Raising a lower bound with T1 and T2 operators, a few at a time: 5 electrons in 6 orbitals of the radical cation of spiropentane with its C5–H13 bond stretched to 1.25 Å

C₅H₈⁺, the radical cation of spiropentane (SMILES C1CC12CC2, with its heavy atoms numbered from the left), with its C5–H13 bond stretched from 1.08 to 1.25 Å. Bond lengths in Å: C2–C3, C3–C4 1.50. We keep 5 electrons in 6 localized ROHF/6-31G orbitals of the doublet, and freeze the other 32. Filled in the mean field: 1 = σ(C3–C4), 2 = σ(C5–H13). Half filled: 3 = p(C3). Empty: 4 = σ*(C2–C3), 5 = σ*(C3–C4), 6 = σ*(C5–H13).

Let a_p and b_p remove an up and a down electron from orbital p, and E_pq = a_p†a_q + b_p†b_q. Then H = Σ h_pq E_pq + ½ Σ (pq|rs) (E_pq E_rs − δ_qr E_ps) is defined by these rounded integrals, with h_pq = h_qp and (pq|rs) = (qp|rs) = (rs|pq). Any others are set to zero. That can drop small repulsion integrals, apart from their mean field, which we add to h. With that and the rounding, this H is only a model of the active space. Energies are in millihartree.
h11 = −2585, h22 = −2246, h33 = −1984, h44 = −1245, h55 = −1598, h66 = −1547, h12 = 20, h13 = 32, h14 = −118, h15 = −115, h16 = −4, h23 = 5, h24 = −2, h25 = 5, h26 = −160, h34 = −133, h35 = 17, h36 = 7, h45 = 72, h46 = 17, h56 = −16
(11|11) = 613, (11|22) = 269, (11|33) = 437, (11|44) = 397, (11|55) = 579, (11|66) = 265, (22|22) = 638, (22|33) = 256, (22|44) = 222, (22|55) = 261, (22|66) = 604, (33|33) = 429, (33|44) = 422, (33|55) = 422, (33|66) = 251, (44|44) = 619, (44|55) = 378, (44|66) = 216, (55|55) = 619, (55|66) = 256, (66|66) = 623
(12|12) = 4, (13|13) = 49, (14|14) = 36, (15|15) = 123, (23|23) = 4, (26|26) = 160, (34|34) = 42, (35|35) = 42, (45|45) = 19
(11|12) = −19, (11|13) = −46, (11|14) = 62, (11|15) = 40, (11|16) = 7, (11|23) = −5, (11|24) = −9, (11|26) = 52, (11|34) = 49, (11|45) = 20, (11|46) = 6, (11|56) = 4, (22|12) = 12, (22|13) = 7, (22|14) = 15, (22|15) = 4, (22|16) = −6, (22|23) = 10, (22|24) = 20, (22|25) = −5, (22|26) = 13, (22|34) = 17, (22|35) = 4, (22|36) = −4, (22|46) = 6, (33|12) = −8, (33|14) = 21, (33|15) = 67, (33|16) = 6, (33|23) = −5, (33|24) = −7, (33|26) = 43, (33|34) = 37, (33|35) = −37, (33|36) = 6, (33|45) = 11, (33|46) = 6, (44|13) = 20, (44|14) = −27, (44|15) = 90, (44|16) = 10, (44|24) = −13, (44|26) = 26, (44|34) = −8, (44|35) = −52, (44|36) = 12, (44|45) = 11, (44|46) = 4, (44|56) = 4, (55|12) = −16, (55|13) = −68, (55|14) = 52, (55|15) = −7, (55|16) = 7, (55|23) = −4, (55|24) = −6, (55|25) = 5, (55|26) = 45, (55|34) = 52, (55|35) = 8, (55|45) = 11, (55|46) = 6, (66|12) = 11, (66|13) = 8, (66|14) = 15, (66|15) = 4, (66|16) = −10, (66|23) = 9, (66|24) = 18, (66|25) = −5, (66|26) = −18, (66|34) = 17, (66|35) = 5, (66|36) = −5, (66|45) = 4, (66|46) = 5
(12|14) = −6, (12|26) = −5, (13|15) = 25, (13|26) = 5, (13|34) = −13, (13|45) = 13, (14|15) = 10, (14|26) = 8, (14|34) = 21, (14|35) = 9, (14|45) = 16, (15|24) = −4, (15|25) = −4, (15|34) = 17, (15|35) = −53, (15|36) = 4, (15|45) = 16, (16|26) = 5, (26|34) = 6, (26|36) = 4, (26|46) = 8, (34|35) = −11, (34|45) = −4, (35|45) = 4

E₀ is the lowest energy of this finite-basis H for 5 electrons with total spin 1/2. ⟨H⟩ is linear in the moments γ_pq = ⟨E_pq⟩ and Γ(pq|rs) = ⟨E_pq E_rs⟩ − δ_qr γ_ps, the spin-free one- and two-electron reduced density matrices (RDMs). As H is real, we can take the state to be real, with γ_pq = γ_qp and Γ(pq|rs) = Γ(rs|pq) = Γ(qp|sr). Minimizing ⟨H⟩ over all values of the moments that meet a chosen set of necessary conditions is a semidefinite program, and gives a lower bound (the variational 2-RDM method, or bootstrap).

Our operators are the excitations E_pq, the triplet excitations M_pq = √6 b_p†a_q, the singlet pairs S_pq = b_q a_p + b_p a_q, the triplet pairs T_pq = √6 a_q a_p, the hole pairs S† and T†, and c_p = √2 a_p and c†. The square roots only clear fractions. Averaging a state over all directions of its spin leaves γ and Γ unchanged, so we always do so, for trial states too. Then γ and Γ determine the averages of our operators' products, through ⟨a_p†a_q⟩ = γ_pq/2, ⟨a_p†b_r†b_s a_q⟩ = [2Γ(pq|rs) + Γ(ps|rq)]/6 and ⟨a_p†a_r†a_s a_q⟩ = [Γ(pq|rs) − Γ(ps|rq)]/6, and the same with a and b exchanged.

The N-representability conditions that we impose are:
- Sum rules, two for the number of electrons and one for the total spin: Σ γ_pp = 5, Σ_r Γ(pq|rr) = 4γ_pq and Σ Γ(pq|qp) = −4.
- The square O†O has ⟨O†O⟩ ≥ 0 for every real combination O of the operators in a chosen basis, so that their moment matrix ⟨A†B⟩ is positive semidefinite. It has a block for each type of operator, and the constant 1 counts as type E. Complete blocks give the P (S, T), Q (S†, T†) and G (E, M) conditions.

For a cubic operator O, the three-body terms cancel in the anticommutator {O†, O} = O†O + OO†, which we take as its square. So ⟨{O†, O}⟩ ≥ 0 is one more condition on the same moments (Erdahl). Cubic operators in the basis get blocks of their own, with entries ⟨{A†, B}⟩. The blocks Ec and Ma hold the products E_pq c_r (spin 1/2) and M_pq a_r (spin 3/2), and if complete they give the T2 condition. Sc and Ta hold S_pq c_r (spin 1/2) and T_pq a_r (spin 3/2), and give T1. Not all are independent, as S_pq c_r + S_qr c_p + S_rp c_q = 0. As in the T2′ condition, block Ec can also take linear operators L′ and L″, through ⟨(O + L′)†(O + L′) + (O + L″)(O + L″)†⟩ ≥ 0. We still write this as ⟨{O†, O}⟩, counting L′ and L″ among O's terms and marking them, as in c1′ and c1″.

This H is small enough to diagonalize, so we do that first. To make a trial state, we take the main kets of the exact lowest state, and optimize and round their amplitudes. This trial state, which we don't normalize, gives an upper bound. In its kets, pq creates the singlet pair a_p†b_q† + a_q†b_p†, pp creates a_p†b_p†, and a lone p creates a_p†.
ψ = 1000|11 22 3⟩ − 116|11 66 3⟩ − 64|22 55 3⟩ − 36|22 55 1⟩ + 19|22 33 5⟩ − 14|22 44 3⟩ + 10|22 44 1⟩ + 9|22 33 1⟩ + 8|13 22 4⟩ + 8|22 45 1⟩ + 7|55 66 3⟩ − 4|11 26 3⟩ − 4|11 26 4⟩ + 4|11 66 2⟩ − 4|14 26 3⟩ − 4|15 22 4⟩ − 4|22 34 1⟩ + 4|22 35 1⟩ + 4|26 33 1⟩ + 4|55 66 1⟩ + 3|11 46 3⟩ + 3|12 66 3⟩ + 2|11 24 3⟩ − 2|12 55 3⟩ − 2|15 22 6⟩ + 2|15 24 3⟩ − 2|16 22 3⟩ − 2|33 66 5⟩ + 2|44 66 3⟩ − |13 66 4⟩ + |22 34 5⟩ − |44 66 1⟩ − |45 66 1⟩
Its energy is U ≈ −8024.344, and its correlation energy, counted from its first ket, is 30. The orbitals hold 1.99, 1.97, 1.00, 0.00, 0.01 and 0.03 electrons. By the gap we mean U minus the lower bound, and by a gain or loss a rise or fall of the lower bound. We also use E₀ to judge our progress and decide when to stop.

We start with every linear and quadratic operator in the basis. The bound is then −8025.719.

At each step we look for single operators or small groups that would rule out the current minimizer, and shortlist them, mainly by cheap estimates that use ψ. We try each candidate by solving again, and keep the one that raises the bound most per operator. Those that we show or work through are picked afterwards: the winner, and a sample that favours large gains and violations. Choices are made before rounding, and ties or very near ties are broken arbitrarily. Gains, losses and computed bounds follow from the rounded gaps, so a very small gain or loss shows as zero. Moments, matrix entries, weights and other diagnostics are each rounded from unrounded values, so they can disagree in the last digits, or show as zero when small. Numbers are computed in floating point unless they are called proved. Proved bounds are rounded outwards, and the windows between them come from the printed numbers, as do percentages. By the minimizer we mean the optimal moments, taken near their analytic centre if they aren't unique.

The dual solution is a certificate: it writes ⟨H⟩ as the bound plus nonnegative terms, such as weighted squares. A term's slack is its value in ψ, so the slacks add up to the gap and show where the bound, or ψ, falls short. In a tight certificate, an operator's square can therefore have a large weight only if the operator nearly annihilates ψ. A certificate's split into squares isn't unique, so squares that we quote in different places can come from different splits.

Step 1. The gap is 1.375. We try 44 candidates, and show 7.
Slack in each block or other part of the certificate, leaving out any that rounds to zero: E 0.40, M 0.53, S 0.20, S† 0.11, T 0.14.
Terms with most slack, taking at most one from each block: the square of M15 − 0.92 M55 − 0.79 M11 − 0.34 M44 + … with weight 56 has 0.24; the square of S34 − 0.97 S44 − 0.78 S45 + 0.57 S14 + … with weight 70 has 0.11; the square of E22 + 0.99 E66 − 0.7 E26 − 1.19 + … with weight 134 has 0.10.
The off-diagonal moments that lower the minimizer's energy most, relative to ψ, are Γ(15|35) = 0.043 (0.036 in ψ; coefficient −106 in ⟨H⟩, counting every term with this moment), Γ(14|14) = −0.041 (−0.028 in ψ; coefficient 36 in ⟨H⟩), Γ(13|15) = −0.026 (−0.019 in ψ; coefficient 50 in ⟨H⟩) and Γ(13|34) = 0.030 (0.020 in ψ; coefficient −26 in ⟨H⟩).
Gains from some candidates: E11c6, E26c2 and E62c2 → 0.009; E32c6 → 0.038; S23c5 → 0.002; S23c6 → 0.039; T14a5 → 0.014; T14a6 and T15a6 → 0.003; T25a6 → 0.005.
A larger group can help where its members can't. So when progress is slow, we may also add many of a block's operators at once, and repeatedly drop those that the certificate needs least. Of the groups along the way that are small enough for one step (never over 14) and keep over 15% of the gain that the pruning starts with, we take the one that gains most per operator. Blocks that are hardly violated or lack fewer than four operators are left out. A dash means that the operators added gain too little to be worth pruning, or that pruning left no such group. In blocks Ec, Ma and Sc the pruning starts from only 64 of the missing operators.
block | lowest eigenvalue if complete | missing operators | gain from all | group left by pruning | its gain | per operator
Ec | −0.049 | 228 | 1.334 | E11c1, E15c5, E32c6, E35c5, E55c1, c1′, c1″ | 0.206 | 0.029
Ma | −0.023 | 90 | 0.999 | M11a5, M51a3 | 0.142 | 0.071
Sc | −0.041 | 90 | 0.831 | S11c3, S11c5, S13c5, S22c6, S23c6, S33c1, S33c5, S34c5, S35c1, S36c2, S44c5, S45c1, S55c3 | 0.411 | 0.032
Ta | −0.0070 | 20 | 0.112 | T14a5, T25a6 | 0.021 | 0.011
We keep M11a5 and M51a3.

Step 2. The gap is 1.233. We try 41 candidates, and show 6.
Gains from some candidates: E11c6, E22c6 and E62c2 → 0.014; E26c6, E35c2 and E66c2 → 0.005; E32c6 → 0.033; M63a6 → 0.036; S23c6 → 0.034; S23c6 and S26c3 → 0.034.
We again add many operators at once and prune them. In blocks Ec, Ma and Sc the pruning starts from only 64 of the missing operators.
block | lowest eigenvalue if complete | missing operators | gain from all | group left by pruning | its gain | per operator
Ec | −0.049 | 228 | 1.192 | E11c2, E22c2, E26c6, E32c6, c2″ | 0.083 | 0.017
Ma | −0.027 | 88 | 0.857 | M13a5, M51a5, M63a6 | 0.132 | 0.044
Sc | −0.042 | 90 | 0.710 | S11c5, S23c6, S44c5, S55c3 | 0.176 | 0.044
Ta | −0.0060 | 20 | 0.048 | – | – | –
We keep S11c5, S23c6, S44c5 and S55c3.

In tables, O combines the new operators, and perhaps some already in the basis, so that its square has a negative average at the minimizer.

Steps 3 to 10, showing only what we keep:
step | gap | add | O | ⟨{O†, O}⟩ | in ψ | gain
3 | 1.057 | S33c5 | S11c5 + 0.7 S33c5 + 0.02 S44c5 | −0.0040 | 0.0035 | 0.062
4 | 0.995 | M41a3 | M11a5 + 0.04 M51a3 − 0.01 M41a3 | −0.00046 | 0.0018 | 0.034
5 | 0.961 | M13a5 | M11a5 + 0.04 M51a3 − 0.02 M13a5 | −0.00038 | 0.0025 | 0.029
6 | 0.932 | M51a5 | M51a5 − 0.02 M13a5 | −0.00079 | 0.00049 | 0.027
7 | 0.905 | M34a5 | M51a5 − 0.02 M13a5 − 0.01 M34a5 | −0.00043 | 0.00031 | 0.028
8 | 0.877 | M11a3 | M11a5 − 0.2 M11a3 + 0.04 M51a3 − 0.01 M41a3 | −0.00028 | 0.0016 | 0.021
9 | 0.856 | S13c5 | S13c5 | −0.0023 | 0.0018 | 0.024
10 | 0.832 | S34c5 | S13c5 − 0.03 S34c5 | −0.0019 | 0.0011 | 0.058

Step 11. The gap is 0.774. We try 48 candidates, and show 4.
Slack by part: E 0.24, M 0.15, S 0.10, S† 0.01, T 0.09, Ma 0.14, Sc 0.04.
Terms with most slack: the square of M11a5 − 0.22 M11a3 + 0.15 M51a5 + 0.04 M51a3 + … with weight 82 has 0.12; the square of M14 − 0.76 M44 + 0.64 M34 − 0.54 M54 + … with weight 66 has 0.10; the square of E26 − 0.77 E22 − 0.76 E66 + 1.31 + … with weight 132 has 0.07.
Off the diagonal, the energy is lowered most by Γ(13|34) = 0.031 (0.020 in ψ; coefficient −26 in ⟨H⟩), Γ(11|34) = −0.0028 (−0.0001 in ψ; coefficient 98 in ⟨H⟩), Γ(14|14) = −0.034 (−0.028 in ψ; coefficient 36 in ⟨H⟩) and Γ(11|14) = −0.0056 (−0.0040 in ψ; coefficient 124 in ⟨H⟩).
Gains from some candidates: M43a5 → 0.020; S15c3 → 0.012; S16c3 → 0.013; S22c1 and S66c1 → 0.006.
We again add many operators at once and prune them. In blocks Ec, Ma and Sc the pruning starts from only 64 of the missing operators.
block | lowest eigenvalue if complete | missing operators | gain from all | group left by pruning | its gain | per operator
Ec | −0.045 | 228 | 0.733 | E11c2, E22c2, E26c6, c2″ | 0.046 | 0.012
Ma | −0.017 | 83 | 0.457 | M12a6, M14a5, M31a5, M43a4, M43a5, M44a5, M51a4 | 0.120 | 0.017
Sc | −0.024 | 83 | 0.319 | S11c4, S33c1, S33c2, S35c1, S36c2, S45c3, S55c4 | 0.080 | 0.011
Ta | −0.0064 | 20 | 0.034 | – | – | –
We keep M43a5, which takes two electrons from p(C3) and σ*(C3–C4) and puts one into σ*(C2–C3).

If a square averages to −v at the minimizer, forcing it up to zero should raise the bound by about kv²/2, where k is its stiffness. A new operator often gains more than that, since it allows other squares too. One extra solve gives the stiffness of every square: 1/k = gᵀ(∇²Φ)⁻¹g, where g is the gradient of that average with respect to the independent moments, and Φ = −μ Σ log det is the interior-point solver's barrier, summed over the blocks and scalar inequalities, at the central path's point with μ = gap/200.

Step 12. The gap is 0.754. We try 48 candidates, and show 8.
(a) The minimizer has Γ(22|55) = 0.007 (0.022 in ψ) and Γ(25|52) = −0.004 (−0.011 in ψ; coefficient 0 in ⟨H⟩). For A = T25a6,
⟨{A†, A}⟩ = 6 − 3γ22 − 3γ55 − 3γ66 + Γ(22|55) + Γ(22|66) − Γ(25|52) − Γ(26|62) + Γ(55|66) − Γ(56|65) = −0.0013
So O = A has ⟨{O†, O}⟩ = −0.0013, against 0.00011 in ψ.
Adding T25a6 would give the enlarged matrix the lowest eigenvalue −0.0013, whose eigenvector's square has stiffness 8900, which suggests a gain of 0.008. It gains 0.007.
(b) The minimizer has Γ(35|63) = −0.005 (0.000 in ψ; coefficient 0 in ⟨H⟩) and Γ(35|53) = −0.0061 (−0.0044 in ψ; coefficient 42 in ⟨H⟩). For A = S35c1 and B = S36c1,
⟨{A†, A}⟩ = 4 − 2γ11 − 2γ33 − 2γ55 + Γ(11|33) + Γ(11|55) + 2Γ(33|55) + 2Γ(35|53) = −0.0011
⟨{A†, B}⟩ = −2γ56 + Γ(11|56) + 2Γ(33|56) + 2Γ(35|63) = −0.0086, ⟨{B†, B}⟩ = 4 − 2γ11 − 2γ33 − 2γ66 + Γ(11|33) + Γ(11|66) + 2Γ(33|66) + 2Γ(36|63) = 0.023
So O = A + 0.3B has ⟨{O†, O}⟩ = −0.0042, against 0.0048 in ψ.
Adding S35c1 and S36c1 would give eigenvalue −0.0065 and stiffness 870, so we expect 0.018. They gain 0.035, and separately they gain 0.020 and 0.010.
(c) The minimizer has Γ(35|53) = −0.0061 (−0.0044 in ψ; coefficient 42 in ⟨H⟩). For A = S15c3 and B = S13c5,
⟨{A†, A}⟩ = 4 − 2γ11 − 2γ33 − 2γ55 + Γ(11|33) + 2Γ(11|55) + 2Γ(15|51) + Γ(33|55) = 0.0017
⟨{A†, B}⟩ = −2 + γ11 + γ33 + γ55 − Γ(11|33) − Γ(11|55) − Γ(13|31) − Γ(15|51) + Γ(35|53) = −0.00251, ⟨{B†, B}⟩ = 4 − 2γ11 − 2γ33 − 2γ55 + 2Γ(11|33) + Γ(11|55) + 2Γ(13|31) + Γ(33|55) = 0.0022
So O = A + 0.9B has ⟨{O†, O}⟩ = −0.0010, against 0.0011 in ψ.
Adding S15c3 would give eigenvalue −0.0010 and stiffness 21000, so we expect 0.011. It gains 0.020.
Gains from other candidates: E26c6, E55c2 and E66c2 → 0.020; M43a4 → 0.016; S11c4 → 0.007; S22c1 and S66c1 → 0.007; S22c5 and S66c5 → 0.007.
We keep S15c3, which takes three electrons from σ(C3–C4), p(C3) and σ*(C3–C4). Since S15c3 takes an electron from the nearly empty σ*(C3–C4), and its adjoint puts an electron into the nearly full σ(C3–C4), both nearly annihilate ψ, and its square averages to only 0.0015 there. The new certificate has S15c3 in the square of S11c5 − 0.76 S13c5 − 0.34 S15c3 − 0.1 S23c6 + …, with weight 48, and its cross terms with S15c3 supply 25 of the coefficient 42 of Γ(35|53) in ⟨H⟩.

Step 13. The gap is 0.734. We try 48 candidates, and show 9.
The minimizer has Γ(22|55) = 0.007 (0.022 in ψ). For A = S22c5 and B = S66c5,
⟨{A†, A}⟩ = 8 − 8γ22 − 4γ55 + 4Γ(22|22) + 4Γ(22|55) = 0.089
⟨{A†, B}⟩ = 4Γ(26|26) = −0.92, ⟨{B†, B}⟩ = 8 − 4γ55 − 8γ66 + 4Γ(55|66) + 4Γ(66|66) = 7.90
So O = A + 0.1B has ⟨{O†, O}⟩ = −0.016, against 0.046 in ψ.
Adding S22c5 and S66c5 would give eigenvalue −0.017 and stiffness 48, so we expect 0.007. They gain 0.006, and separately they gain 0.000 and 0.000.
Other candidates:
add | lowest eigenvector of the enlarged matrix | eigenvalue −v | eigenvector's square in ψ | k | kv²/2 | gain
E11c6, E22c6, E62c2 | 0.7 E22c6 − 0.7 E11c6 − 0.2 E62c2 | −0.012 | 0.020 | 240 | 0.017 | 0.011
M43a4 | 0.7 M11a5 + 0.5 M43a4 − 0.3 M51a5 − 0.2 M11a3 + … | −0.00031 | 0.0012 | 250000 | 0.012 | 0.019
S13c4 | 0.9 S11c5 + 0.5 S13c5 − 0.1 S13c4 − 0.08 S15c3 + … | −0.00017 | 0.00050 | 210000 | 0.003 | 0.006
S22c1, S66c1 | S66c1 + 0.1 S22c1 − 0.04 S23c6 + … | −0.018 | 0.043 | 56 | 0.009 | 0.008
S36c1 | 0.6 S13c5 + 0.6 S11c5 + 0.4 S15c3 − 0.4 S36c1 + … | −0.0037 | 0.0055 | 1400 | 0.010 | 0.015
S56c2 | 0.8 S56c2 + 0.5 S15c3 − 0.3 S13c5 − 0.2 S23c6 + … | −0.0016 | 0.00066 | 2500 | 0.003 | 0.000
T13a6, T15a6 | 0.9 T15a6 + 0.4 T13a6 | −0.0052 | 0.010 | 310 | 0.004 | 0.003
T25a6 | T25a6 | −0.00095 | 0.00011 | 8800 | 0.004 | 0.004
We keep M43a4, which takes two electrons from p(C3) and σ*(C2–C3) and puts one into σ*(C2–C3). The new certificate has M43a4 in the square of M11a5 + 0.51 M43a4 − 0.3 M51a5 + 0.04 M51a3 + …, with weight 66, and its cross terms with M43a4 supply 5.5 of the coefficient 32 of Γ(14|45) in ⟨H⟩.

Step 14. The gap is 0.715. We try 48 candidates, and show 11.
(a) The minimizer has Γ(22|55) = 0.007 (0.022 in ψ) and Γ(25|52) = −0.004 (−0.011 in ψ; coefficient 0 in ⟨H⟩). For A = T25a6,
⟨{A†, A}⟩ = 6 − 3γ22 − 3γ55 − 3γ66 + Γ(22|55) + Γ(22|66) − Γ(25|52) − Γ(26|62) + Γ(55|66) − Γ(56|65) = −0.0009
So O = A has ⟨{O†, O}⟩ = −0.00090, against 0.00011 in ψ.
Adding T25a6 would give eigenvalue −0.00091 and stiffness 8800, so we expect 0.004. It gains 0.004.
(b) The minimizer has Γ(22|55) = 0.007 (0.022 in ψ) and Γ(16|53) = −0.0027 (0.0000 in ψ; coefficient 0 in ⟨H⟩). For A = S23c6 and B = S25c1,
⟨{A†, A}⟩ = 4 − 2γ22 − 2γ33 − 2γ66 + 2Γ(22|33) + Γ(22|66) + 2Γ(23|32) + Γ(33|66) = 0
⟨{A†, B}⟩ = Γ(16|53) = −0.0027, ⟨{B†, B}⟩ = 4 − 2γ11 − 2γ22 − 2γ55 + Γ(11|22) + Γ(11|55) + 2Γ(22|55) + 2Γ(25|52) = 0.0043
So O = A + 0.5B has ⟨{O†, O}⟩ = −0.0016, against 0.0010 in ψ.
Adding S25c1 would give eigenvalue −0.0018 and stiffness 1900, so we expect 0.003. It gains 0.008.
(c) The minimizer has Γ(35|63) = −0.007 (0.000 in ψ; coefficient 0 in ⟨H⟩) and Γ(11|66) = 0.037 (0.053 in ψ). For A = S13c5, B = S16c3 and C = S34c5,
⟨{A†, A}⟩ = 4 − 2γ11 − 2γ33 − 2γ55 + 2Γ(11|33) + Γ(11|55) + 2Γ(13|31) + Γ(33|55) = 0.0022
⟨{A†, B}⟩ = γ56 − Γ(11|56) − Γ(15|61) + Γ(35|63) = −0.0066, ⟨{B†, B}⟩ = 4 − 2γ11 − 2γ33 − 2γ66 + Γ(11|33) + 2Γ(11|66) + 2Γ(16|61) + Γ(33|66) = 0.024
⟨{A†, C}⟩ = −2γ14 + 2Γ(13|34) + 2Γ(14|33) + Γ(14|55) = 0.058, ⟨{B†, C}⟩ = −Γ(14|65) − Γ(15|64) = 0.000, ⟨{C†, C}⟩ = 4 − 2γ33 − 2γ44 − 2γ55 + 2Γ(33|44) + Γ(33|55) + 2Γ(34|43) + Γ(44|55) = 1.99
So O = A + 0.3B − 0.03C has ⟨{O†, O}⟩ = −0.0013, against 0.0045 in ψ.
Adding S16c3 would give eigenvalue −0.0029 and stiffness 2500, so we expect 0.011. It gains 0.016.
Gains from other candidates: E11c6, E26c2 and E62c2 → 0.007; E26c6, E55c2 and E66c2 → 0.021; S22c1 and S66c1 → 0.009; S22c5 and S66c5 → 0.006; S33c2 and S35c2 → 0.011; S33c2, S35c2 and S55c2 → 0.013; S36c1 → 0.016; T13a6, T14a6 and T15a6 → 0.005.
We keep S16c3, which takes three electrons from σ(C3–C4), p(C3) and σ*(C5–H13). Since S16c3 takes an electron from the nearly empty σ*(C5–H13), and its adjoint puts an electron into the nearly full σ(C3–C4), both nearly annihilate ψ, and its square averages to only 0.038 there. The new certificate has S16c3 in the square of S13c5 + 0.25 S15c3 − 0.12 S23c6 + 0.06 S16c3 + …, with weight 31.

Step 15. The gap is 0.699. We try 48 candidates, and show 7.
Gains from some candidates: E11c6, E22c6 and E62c2 → 0.015; M53a4 → 0.014; S11c3 → 0.012; S12c5 → 0.005; S22c1 and S66c1 → 0.010; S22c5 and S66c5 → 0.008; S36c1 → 0.001.
We again add many operators at once and prune them. In blocks Ec, Ma and Sc the pruning starts from only 64 of the missing operators.
block | lowest eigenvalue if complete | missing operators | gain from all | group left by pruning | its gain | per operator
Ec | −0.052 | 228 | 0.658 | E11c2, E26c6, E66c2, c2′ | 0.047 | 0.012
Ma | −0.020 | 81 | 0.385 | M12a6, M14a5, M31a5, M44a5, M51a4 | 0.088 | 0.018
Sc | −0.027 | 81 | 0.269 | S13c4, S22c4, S22c5, S25c6, S33c2, S33c4, S55c4, S56c2, S66c4, S66c5 | 0.067 | 0.0067
Ta | −0.010 | 20 | 0.027 | – | – | –
We keep M12a6, M14a5, M31a5, M44a5 and M51a4.

Step 16. The gap is 0.611. We try 33 candidates, and show 8.
The minimizer has Γ(55|66) = 0.017 (0.000 in ψ). For A = E66c2, B = E55c2 and C = E26c6,
⟨{A†, A}⟩ = 2γ66 + 2Γ(66|66) = 0.107
⟨{A†, B}⟩ = 2Γ(55|66) = 0.034, ⟨{B†, B}⟩ = 2γ55 + 2Γ(55|55) = 0.046
⟨{A†, C}⟩ = −2Γ(26|26) = 0.458, ⟨{B†, C}⟩ = 0, ⟨{C†, C}⟩ = γ22 − Γ(22|66) + Γ(66|66) = 2.00
So O = A − 0.6B − 0.2C has ⟨{O†, O}⟩ = −0.020, against 0.019 in ψ.
Adding E26c6, E55c2 and E66c2 would give eigenvalue −0.016 and stiffness 240, so we expect 0.031. They gain 0.024, though none of them helps alone.
Other candidates:
add | eigenvector | −v | in ψ | k | kv²/2 | gain
M13a4 | 0.8 M51a4 − 0.3 M43a4 + 0.3 M51a5 − 0.021 M13a4 + … | −0.00081 | 0.00042 | 82000 | 0.027 | 0.032
M21a6, M61a2 | M21a6 − 0.1 M61a2 + … | −0.017 | 0.032 | 95 | 0.014 | 0.010
M22a5 | 0.7 M22a5 − 0.7 M11a5 − 0.2 M31a5 − 0.2 M51a4 + … | −0.0018 | 0.0012 | 1600 | 0.003 | 0.004
M31a4 | 0.7 M11a5 − 0.5 M51a5 + 0.4 M43a4 − 0.08 M31a4 + … | −0.000082 | 0.00083 | 1000000 | 0.003 | 0.007
M62a6 | 0.7 M12a6 + 0.7 M62a6 + … | −0.0011 | 0.00011 | 6800 | 0.004 | 0.004
S16c5 | 0.8 S16c5 + 0.4 S16c3 − 0.3 S23c6 − 0.2 S13c5 + … | −0.0046 | 0.0069 | 570 | 0.006 | 0.006
S33c2, S35c2 | 0.8 S33c2 − 0.6 S35c2 + 0.1 S33c5 − 0.1 S15c3 + … | −0.015 | 0.011 | 92 | 0.010 | 0.013
We keep M13a4, which takes two electrons from p(C3) and σ*(C2–C3) and puts one into σ(C3–C4).

Step 17. The gap is 0.579. We try 48 candidates, and show 5.
Terms with most slack: the square of M11a5 + 0.74 M43a4 + 0.64 M51a4 + 0.48 M44a5 + … with weight 75 has 0.14; the square of E26 + 0.57 E14 − 0.42 E22 + 0.64 + … with weight 87 has 0.05.
Gains from some candidates: M32a6 and M55a6 → 0.005; M41a5 → 0.016; S22c1 and S66c1 → 0.009; S22c5 and S66c5 → 0.010; T13a6 and T15a6 → 0.007.
We again add many operators at once and prune them. In blocks Ec, Ma and Sc the pruning starts from only 64 of the missing operators.
block | lowest eigenvalue if complete | missing operators | gain from all | group left by pruning | its gain | per operator
Ec | −0.052 | 228 | 0.538 | E11c2, E22c2, E26c6, E66c2 | 0.050 | 0.013
Ma | −0.021 | 75 | 0.265 | M21a5, M24a6, M25a6, M41a5, M62a4, M62a5 | 0.042 | 0.0070
Sc | −0.029 | 81 | 0.195 | S12c6, S13c4, S22c4, S22c5, S22c6, S33c1, S33c2, S33c4, S35c2, S55c4, S66c4, S66c5 | 0.083 | 0.0069
Ta | −0.0084 | 20 | 0.033 | – | – | –
We keep M41a5, which takes two electrons from σ(C3–C4) and σ*(C3–C4) and puts one into σ*(C2–C3).

Step 18. The gap is 0.563. We try 31 candidates, and show 11.
Slack by part: E 0.20, M 0.06, S 0.07, S† 0.01, T 0.03, Ma 0.16, Sc 0.03.
The minimizer has Γ(22|55) = 0.006 (0.022 in ψ) and Γ(25|52) = −0.003 (−0.011 in ψ; coefficient 0 in ⟨H⟩). For A = T25a6,
⟨{A†, A}⟩ = 6 − 3γ22 − 3γ55 − 3γ66 + Γ(22|55) + Γ(22|66) − Γ(25|52) − Γ(26|62) + Γ(55|66) − Γ(56|65) = −0.00049
So O = A has ⟨{O†, O}⟩ = −0.00049, against 0.00011 in ψ.
Adding T25a6 would give eigenvalue −0.00049 and stiffness 15000, so we expect 0.002. It gains 0.002.
Other candidates:
add | eigenvector | −v | in ψ | k | kv²/2 | gain
E26c6, E55c2, E66c2 | 0.9 E66c2 − 0.5 E55c2 − 0.2 E26c6 | −0.016 | 0.011 | 240 | 0.031 | 0.024
M21a6, M61a2 | M21a6 − 0.1 M61a2 + … | −0.018 | 0.032 | 95 | 0.015 | 0.011
M24a5 | 0.6 M51a4 + 0.4 M43a4 + 0.4 M11a5 − 0.004 M24a5 + … | −0.000084 | 0.00057 | 910000 | 0.003 | 0.007
M31a4 | 0.7 M11a5 + 0.5 M43a4 − 0.4 M51a5 − 0.08 M31a4 + … | −0.000071 | 0.00085 | 990000 | 0.002 | 0.005
M32a6 | 0.8 M12a6 − 0.6 M32a6 + … | −0.00092 | 0.00014 | 5000 | 0.002 | 0.003
M33a5 | 0.7 M51a5 + 0.4 M51a4 − 0.4 M41a5 − 0.011 M33a5 + … | −0.00027 | 0.00027 | 360000 | 0.013 | 0.024
S12c6 | 0.8 S12c6 + 0.6 S23c6 + 0.1 S11c5 + 0.09 S13c5 + … | −0.0022 | 0.00031 | 490 | 0.001 | 0.002
S22c5, S66c5 | S22c5 + 0.1 S66c5 − 0.09 S16c3 + 0.03 S23c6 + … | −0.023 | 0.043 | 43 | 0.011 | 0.010
S22c6 | 0.7 S23c6 + 0.7 S22c6 − 0.08 S15c3 − 0.06 S16c3 + … | −0.0015 | 0.00025 | 2300 | 0.003 | 0.004
S33c6 | 0.8 S23c6 − 0.5 S33c6 + 0.2 S33c5 + 0.1 S16c3 + … | −0.0028 | 0.0034 | 240 | 0.001 | 0.002
We keep M33a5, which takes two electrons from p(C3) and σ*(C3–C4) and puts one into p(C3).

Step 19. The gap is 0.539. We try 48 candidates, and show 10.
The minimizer has Γ(11|22) = 3.941 (3.924 in ψ). For A = E26c2, B = E11c6 and C = E62c2,
⟨{A†, A}⟩ = 2γ22 − Γ(22|22) + Γ(22|66) + 2Γ(26|62) = 1.9741
⟨{A†, B}⟩ = −Γ(11|22) = −3.9405, ⟨{B†, B}⟩ = 2γ11 + 2Γ(11|11) = 7.949
⟨{A†, C}⟩ = Γ(26|26) = −0.229, ⟨{B†, C}⟩ = 0, ⟨{C†, C}⟩ = γ66 + Γ(22|22) − Γ(22|66) = 2.00
So O = A + 0.5B + 0.1C has ⟨{O†, O}⟩ = −0.0050, against 0.012 in ψ.
Adding E11c6, E26c2 and E62c2 would give eigenvalue −0.0043 and stiffness 1300, so we expect 0.012. They gain 0.008, though none of them helps alone.
Other candidates:
add | eigenvector | −v | in ψ | k | kv²/2 | gain
E11c2, E22c2, E26c6, E35c2, E66c2 | 0.6 E66c2 − 0.6 E22c2 + 0.4 E35c2 + 0.3 E11c2 + … | −0.026 | 0.010 | 150 | 0.051 | 0.060
E11c6, E22c6, E53c6, E62c2, E66c6 | 0.6 E22c6 − 0.6 E11c6 − 0.5 E66c6 − 0.4 E53c6 + … | −0.028 | 0.017 | 140 | 0.055 | 0.057
E25c1, E31c5, E35c1, E55c1, E66c1 | 0.8 E35c1 − 0.5 E25c1 − 0.3 E31c5 + 0.2 E66c1 + … | −0.0058 | 0.011 | 480 | 0.008 | 0.010
M21a6, M61a2 | M21a6 − 0.1 M61a2 − 0.03 M12a6 + … | −0.017 | 0.032 | 97 | 0.014 | 0.011
M22a5 | 0.7 M22a5 − 0.6 M11a5 − 0.3 M31a5 − 0.2 M12a6 + … | −0.0018 | 0.0010 | 1600 | 0.003 | 0.002
S16c5 | 0.8 S16c5 + 0.4 S16c3 − 0.3 S13c5 − 0.3 S23c6 + … | −0.0044 | 0.0067 | 600 | 0.006 | 0.005
S22c1, S66c1 | S66c1 + 0.1 S22c1 + … | −0.022 | 0.043 | 54 | 0.013 | 0.009
S22c5, S66c5 | S22c5 + 0.1 S66c5 − 0.09 S16c3 + 0.03 S23c6 + … | −0.022 | 0.043 | 43 | 0.010 | 0.010
T13a6, T15a6 | 0.9 T15a6 + 0.5 T13a6 | −0.0072 | 0.013 | 290 | 0.008 | 0.007
We keep E11c2, E22c2, E26c6, E35c2 and E66c2. To see why E22c2 and E11c2 go together, note that E22c2|11 22 3⟩ = 0.5 E11c2|11 22 3⟩. So this ket of ψ is annihilated by E22c2 − 0.5 E11c2. Its square averages to 0.037 in ψ, against 2.0 for E22c2 alone. The new certificate has E11c2 in the square of E66c2 − 0.4 E22c2 − 0.27 E26c6 + 0.19 E11c2 + …, with weight 7.3.

Step 20. The gap is 0.479. We try 30 candidates, and show 10.
(a) The minimizer has γ23 = 0.0015 (−0.0005 in ψ; coefficient 10 in ⟨H⟩). For A = M22a6 and B = M32a6,
⟨{A†, A}⟩ = 3γ22 − 3Γ(22|22) − Γ(22|66) − 2Γ(26|62) = 0.0007
⟨{A†, B}⟩ = 3γ23 − 3Γ(22|23) − 2Γ(23|66) − Γ(26|63) = 0.0021, ⟨{B†, B}⟩ = 3γ33 − 2Γ(22|33) + Γ(22|66) − Γ(23|32) − Γ(26|62) − 2Γ(33|66) − Γ(36|63) = 0.0007
So O = A − B has ⟨{O†, O}⟩ = −0.0028, against 0.00038 in ψ.
Adding M22a6 and M32a6 would give eigenvalue −0.0018 and stiffness 4400, so we expect 0.007. They gain 0.008, and separately they gain 0.000 and 0.005.
(b) The minimizer has Γ(23|33) = 0.004 (0.000 in ψ; coefficient −10 in ⟨H⟩). For A = S23c6 and B = S33c6,
⟨{A†, A}⟩ = 4 − 2γ22 − 2γ33 − 2γ66 + 2Γ(22|33) + Γ(22|66) + 2Γ(23|32) + Γ(33|66) = 0.001
⟨{A†, B}⟩ = −4γ23 + 4Γ(23|33) + 2Γ(23|66) = 0.010, ⟨{B†, B}⟩ = 8 − 8γ33 − 4γ66 + 4Γ(33|33) + 4Γ(33|66) = 0.005
So O = A − 0.8B has ⟨{O†, O}⟩ = −0.012, against 0.0084 in ψ.
Adding S33c6 would give eigenvalue −0.0077 and stiffness 160, so we expect 0.005. It gains 0.005.
(c) The minimizer has Γ(44|66) = 0.0020 (0.0001 in ψ). For A = E66c2, B = E44c2, C = E26c6 and D = E22c2,
⟨{A†, A}⟩ = 2γ66 + 2Γ(66|66) = 0.1071
⟨{A†, B}⟩ = 2Γ(44|66) = 0.0041, ⟨{B†, B}⟩ = 2γ44 + 2Γ(44|44) = 0.0045
⟨{A†, C}⟩ = −2Γ(26|26) = 0.4572, ⟨{B†, C}⟩ = 0, ⟨{C†, C}⟩ = γ22 − Γ(22|66) + Γ(66|66) = 1.999
⟨{A†, D}⟩ = Γ(22|66) = 0.000, ⟨{B†, D}⟩ = Γ(22|44) = 0.001, ⟨{C†, D}⟩ = Γ(26|26) = −0.23, ⟨{D†, D}⟩ = γ22 = 1.97
So O = A − 0.7B − 0.23C − 0.03D has ⟨{O†, O}⟩ = −0.0024, against 0.0021 in ψ.
Adding E44c2 would give eigenvalue −0.0020 and stiffness 7400, so we expect 0.015. It gains 0.015.
Gains from other candidates: E33c2 → 0.003; E42c4 → 0.010; S11c3 → 0.006; S15c6 → 0.004; S25c1 → 0.006; S25c6 → 0.001; S55c4 → 0.005.
We keep E44c2, which takes two electrons from σ(C5–H13) and σ*(C2–C3) and puts one into σ*(C2–C3). The new certificate has E44c2 in the square of E66c2 − 0.32 E44c2 − 0.26 E22c2 − 0.26 E26c6 + …, with weight 12.

Step 21. The gap is 0.464. We try 48 candidates, and show 7.
Gains from some candidates: E12c6 → 0.002; E13c2 and E33c2 → 0.006; S12c5 → 0.008; M53a4 → 0.008; S23c5 → 0.005; S25c1 → 0.006; S33c6 → 0.004.
We again add many operators at once and prune them. In blocks Ec, Ma and Sc the pruning starts from only 64 of the missing operators.
block | lowest eigenvalue if complete | missing operators | gain from all | group left by pruning | its gain | per operator
Ec | −0.012 | 222 | 0.423 | E12c6, E16c2, E22c6, E33c6, E63c6, E66c3 | 0.012 | 0.0020
Ma | −0.0071 | 73 | 0.178 | M11a4, M31a3, M53a4, M53a5, M54a5 | 0.035 | 0.0070
Sc | −0.014 | 81 | 0.138 | S12c6, S22c6, S33c1 | 0.018 | 0.0060
Ta | −0.0052 | 20 | 0.021 | T12a5, T13a5, T23a5, T23a6, T25a6 | 0.010 | 0.0020
We keep S12c5, which takes three electrons from σ(C3–C4), σ(C5–H13) and σ*(C3–C4).
Along the way we also measured S22c6 and S33c1 together. They would have gained slightly more per operator than our choice, but we passed them over for gaining too little in all.

Step 22. The gap is 0.456. We try 48 candidates, and show 13.
(a) The minimizer has Γ(11|35) = 0.005 (0.000 in ψ; coefficient 0 in ⟨H⟩). For A = S13c5, B = S33c1, C = S15c3 and D = S55c3,
⟨{A†, A}⟩ = 4 − 2γ11 − 2γ33 − 2γ55 + 2Γ(11|33) + Γ(11|55) + 2Γ(13|31) + Γ(33|55) = 0.00170
⟨{A†, B}⟩ = 2γ35 + 2Γ(13|51) − 2Γ(33|35) = −0.00143, ⟨{B†, B}⟩ = 8 − 4γ11 − 8γ33 + 4Γ(11|33) + 4Γ(33|33) = 0.00670
⟨{A†, C}⟩ = −2 + γ11 + γ33 + γ55 − Γ(11|33) − Γ(11|55) − Γ(13|31) − Γ(15|51) + Γ(35|53) = −0.00105, ⟨{B†, C}⟩ = 2γ35 − 2Γ(11|35) − 2Γ(13|51) − 2Γ(33|35) = −0.00077, ⟨{C†, C}⟩ = 4 − 2γ11 − 2γ33 − 2γ55 + Γ(11|33) + 2Γ(11|55) + 2Γ(15|51) + Γ(33|55) = 0.0013
⟨{A†, D}⟩ = 2γ15 − 2Γ(13|35) − 2Γ(15|33) − 2Γ(15|55) = 0.004, ⟨{B†, D}⟩ = −4Γ(15|35) = −0.149, ⟨{C†, D}⟩ = −4γ15 + 2Γ(15|33) + 4Γ(15|55) = 0.010, ⟨{D†, D}⟩ = 8 − 4γ33 − 8γ55 + 4Γ(33|55) + 4Γ(55|55) = 3.99
So O = A + B + 0.8C + 0.03D has ⟨{O†, O}⟩ = −0.0012, against 0.0016 in ψ.
Adding S33c1 would give eigenvalue −0.00093 and stiffness 4300, so we expect 0.002. It gains 0.007.
(b) The minimizer has Γ(12|53) = 0.0023 (0.0001 in ψ; coefficient 0 in ⟨H⟩). For A = S23c6 and B = S15c6,
⟨{A†, A}⟩ = 4 − 2γ22 − 2γ33 − 2γ66 + 2Γ(22|33) + Γ(22|66) + 2Γ(23|32) + Γ(33|66) = 0.0009
⟨{A†, B}⟩ = 2Γ(12|53) + 2Γ(13|52) = 0.0045, ⟨{B†, B}⟩ = 4 − 2γ11 − 2γ55 − 2γ66 + 2Γ(11|55) + Γ(11|66) + 2Γ(15|51) + Γ(55|66) = 0.0030
So O = A − 0.8B has ⟨{O†, O}⟩ = −0.0044, against 0.0021 in ψ.
Adding S15c6 would give eigenvalue −0.0034 and stiffness 460, so we expect 0.003. It gains 0.004.
Gains from other candidates: E12c6 → 0.004; E35c1 and c2″ → 0.003; M21a5, M22a3 and M53a5 → 0.008; M22a5 → 0.002; M31a4 → 0.006; M53a4 → 0.006; S11c3 → 0.005; S22c6 → 0.007; S33c2 → 0.002; S33c6 → 0.006; T12a5 and T13a5 → 0.002.
We keep S33c1, which takes three electrons from σ(C3–C4) and p(C3).

Steps 23 to 25, showing only what we keep:
step | gap | add | O | ⟨{O†, O}⟩ | in ψ | gain
23 | 0.449 | S33c6 | S23c6 − 0.6 S33c6 | −0.010 | 0.0048 | 0.008
24 | 0.441 | M53a4 | (no short one found with round coefficients and a sizeable violation) | – | – | 0.007
25 | 0.434 | M53a5 | (no short one found with round coefficients and a sizeable violation) | – | – | 0.007

At step 4 we also tried adding many operators at once and pruning them, but got no better small group. With 37 operators added, the bound is −8024.771 and the gap is 0.427. We stop here, after trying two more steps and undoing them, because they gain little per operator. The first one's best candidate, M24a5, would gain only 0.006. In that step we also tried adding many operators at once and pruning them. Along the way we also measured M11a4, M31a3 and M54a5 together. They would have gained slightly more per operator than that candidate, but we passed them over for gaining too little in all.

To judge what completing one block would gain, we can add up kv²/2 over the negative eigenvectors that it would have at the last minimizer:
block | lowest eigenvalue | Σ kv²/2 | gain
Ec | −0.0074 | 0.32 | 0.386
Ma | −0.0048 | 0.056 | 0.143
Sc | −0.0086 | 0.042 | 0.114
Ta | −0.0017 | 0.005 | 0.008
Completing every cubic block would leave a gap of 0.040.

To see which of the first 18 choices still matter, we take each out of the final basis in turn:
operators | gain when added | loss if removed now
M11a5, M51a3 | 0.142 | 0.147
S11c5, S23c6, S44c5, S55c3 | 0.176 | 0.179
S33c5 | 0.062 | 0.032
M41a3 | 0.034 | 0.036
M13a5 | 0.029 | 0.059
M51a5 | 0.027 | 0.060
M34a5 | 0.028 | 0.103
M11a3 | 0.021 | 0.010
S13c5 | 0.024 | 0.100
S34c5 | 0.058 | 0.020
M43a5 | 0.020 | 0.014
S15c3 | 0.020 | 0.028
M43a4 | 0.019 | 0.022
S16c3 | 0.016 | 0.011
M12a6, M14a5, M31a5, M44a5, M51a4 | 0.088 | 0.139
M13a4 | 0.032 | 0.046
M41a5 | 0.016 | 0.029
M33a5 | 0.024 | 0.021

The sum-of-squares certificate for the conditions that we chose, rounded to rational numbers and verified in exact arithmetic, proves E₀ ≥ −8024.771. These are some of its main squares:
weight | operator | slack
443 | E15 + 0.22 E14 − 0.18 E22 + 0.44 + … | 0.022
390 | E26 + 0.12 E62 − 0.08 E66 − 0.07 E22 + … | 0.033
219 | E66 + 0.99 E22 + 0.2 E33 − 1.99 + … | 0.030
73 | M51a4 + 0.76 M11a5 + 0.37 M51a5 + 0.31 M31a5 + … | 0.077
53 | S11c5 − 0.16 S33c1 + 0.1 S33c5 + 0.1 S13c5 + … | 0.008
12 | E66c2 − 0.34 E44c2 − 0.26 E22c2 − 0.26 E26c6 + … | 0.022
Note that (E66c2)†|11 66 3⟩ = −2 (E26c6)†|11 22 3⟩. These kets have amplitudes −116 and 1000 in ψ, so they cancel in the adjoint of E66c2 − 0.23 E26c6. Its square averages to 0.0021 in ψ, against 0.11 for E66c2 alone.

With the trial state, we have proved −8024.771 ≤ E₀ ≤ −8024.343, a window of 0.428, or 1.4% of ψ's correlation energy. Our earlier diagonalization gave E₀ ≈ −8024.377, so the lower bound is off by 0.394 and the upper by 0.034.